Anticommuting sets for the Majorana–Hubbard model on a graph of eight sites and nine bonds

The γᵢ are Hermitian, with γᵢγⱼ + γⱼγᵢ = 2δᵢⱼ, and act on 16 states, of both fermion parities. A string is a Hermitian product such as iγ₁γ₂, and squares to 1. Enclose the lowest eigenvalue E₀ of
  H = −iγ₁γ₂ + 3iγ₂γ₃ + 3iγ₃γ₄ − iγ₃γ₅ − iγ₄γ₆ − iγ₅γ₆ + 3iγ₅γ₇ + iγ₆γ₈ + 3iγ₇γ₈ − 2γ₃γ₄γ₅γ₆ − γ₅γ₆γ₇γ₈

Bounds are rounded outwards (lower ones down, upper ones up). Percentages come from the rounded numbers as printed.

Giving each term its own lowest eigenvalue, E₀ ≥ −20. These terms anticommute:
  iγ₁γ₂ with iγ₂γ₃
  iγ₂γ₃ with iγ₃γ₄, iγ₃γ₅, γ₃γ₄γ₅γ₆
  iγ₃γ₄ with iγ₃γ₅, iγ₄γ₆
  iγ₃γ₅ with iγ₅γ₆, iγ₅γ₇, γ₅γ₆γ₇γ₈
  iγ₄γ₆ with iγ₅γ₆, iγ₆γ₈, γ₅γ₆γ₇γ₈
  iγ₅γ₆ with iγ₅γ₇, iγ₆γ₈
  iγ₅γ₇ with iγ₇γ₈, γ₃γ₄γ₅γ₆
  iγ₆γ₈ with iγ₇γ₈, γ₃γ₄γ₅γ₆
A sum Σ aP of mutually anticommuting strings squares to Σ a², so it is at least −√(Σ a²). Splitting the terms into such groups,
  3iγ₂γ₃ + 3iγ₃γ₄ − iγ₃γ₅ ≥ −√(9 + 9 + 1) = −√19
  −iγ₄γ₆ − iγ₅γ₆ ≥ −√(1 + 1) = −√2
  −2γ₃γ₄γ₅γ₆ + iγ₆γ₈ ≥ −√(4 + 1) = −√5
  3iγ₅γ₇ + 3iγ₇γ₈ ≥ −√(9 + 9) = −3√2
  −iγ₁γ₂ − γ₅γ₆γ₇γ₈ ≥ −2 (term by term)
and E₀ ≥ −2 − 4√2 − √5 − √19 ≥ −14.2519.

Putting a = ⟨P⟩ gives Σ⟨P⟩² ≤ 1 on any such set. These inequalities can be added with weights, even where the sets overlap. The weighted sets
  3 × {iγ₁γ₂, iγ₂γ₃}
  11 × {iγ₂γ₃, iγ₃γ₄, iγ₃γ₅}
  1 × {iγ₂γ₃, γ₃γ₄γ₅γ₆}
  6 × {iγ₅γ₇, γ₃γ₄γ₅γ₆}
  4 × {iγ₄γ₆, iγ₅γ₆, iγ₆γ₈}
  9 × {iγ₅γ₇, iγ₇γ₈}
  1 × {iγ₆γ₈, iγ₇γ₈}
  3 × {iγ₄γ₆, γ₅γ₆γ₇γ₈}
add up to 3⟨iγ₁γ₂⟩² + 15⟨iγ₂γ₃⟩² + 11⟨iγ₃γ₄⟩² + 11⟨iγ₃γ₅⟩² + 7⟨iγ₄γ₆⟩² + 4⟨iγ₅γ₆⟩² + 15⟨iγ₅γ₇⟩² + 5⟨iγ₆γ₈⟩² + 10⟨iγ₇γ₈⟩² + 7⟨γ₃γ₄γ₅γ₆⟩² + 3⟨γ₅γ₆γ₇γ₈⟩² ≤ 38. By Cauchy–Schwarz, with each squared coupling divided by its coefficient in that sum,
  ⟨H⟩² ≤ 38·(1/3 + 9/15 + 9/11 + 1/11 + 1/7 + 1/4 + 9/15 + 1/5 + 9/10 + 4/7 + 1/3) = 424859/2310,
so E₀ ≥ −13.5618.

For an upper bound, start from the state with iγ₁γ₂ = iγ₅γ₆ = 1, iγ₃γ₄ = iγ₇γ₈ = −1. With c = cos θ and s = sin θ, U = exp(iθG/2) has U†PU = cP + i·sPG if P anticommutes with G. Apply U in turn for
  G = iγ₅γ₈, c₁ = 4/5, s₁ = 3/5
  G = iγ₁γ₃, c₂ = 15/17, s₂ = 8/17
  G = γ₄γ₅γ₇γ₈, c₃ = 24/25, s₃ = −7/25
Only products of the fixed strings have nonzero means in the starting state, so ⟨iγ₁γ₂⟩ = c₂ = 15/17, ⟨iγ₂γ₃⟩ = −s₂ = −8/17, ⟨iγ₃γ₄⟩ = −c₂c₃ = −72/85, ⟨iγ₃γ₅⟩ = −c₁c₂s₃ = 84/425, ⟨iγ₄γ₆⟩ = −s₃ = 7/25, ⟨iγ₅γ₆⟩ = c₁c₃ = 96/125, ⟨iγ₅γ₇⟩ = −s₁ = −3/5, ⟨iγ₆γ₈⟩ = −s₁c₃ = −72/125, ⟨iγ₇γ₈⟩ = −c₁ = −4/5, ⟨γ₃γ₄γ₅γ₆⟩ = c₁c₂ = 12/17, ⟨γ₅γ₆γ₇γ₈⟩ = c₃ = 24/25. This gives ⟨H⟩ = −15/17 + 3·(−8/17) + 3·(−72/85) − 84/425 − 7/25 − 96/125 + 3·(−3/5) − 72/125 + 3·(−4/5) − 2·(12/17) − 24/25 ≤ −13.2287.

Hence −13.5618 ≤ E₀ ≤ −13.2287, a gap of 2.5% of the trial energy's depth below the spectrum's mean (at 0). Numerically (uncertified) E₀ ≈ −13.2837, so the lower bound has 83% of the slack. In the numerical ground state the sets have Σ⟨P⟩² ≈ 0.99, 0.99, 0.78, 0.87, 1.00, 0.99, 0.97, 1.00. Equality in the bound would need, among other things, ⟨iγ₂γ₃⟩ ≈ −0.56, ⟨γ₃γ₄γ₅γ₆⟩ ≈ 0.80 and ⟨iγ₄γ₆⟩ ≈ 0.40, where that state has −0.47, 0.75 and 0.33.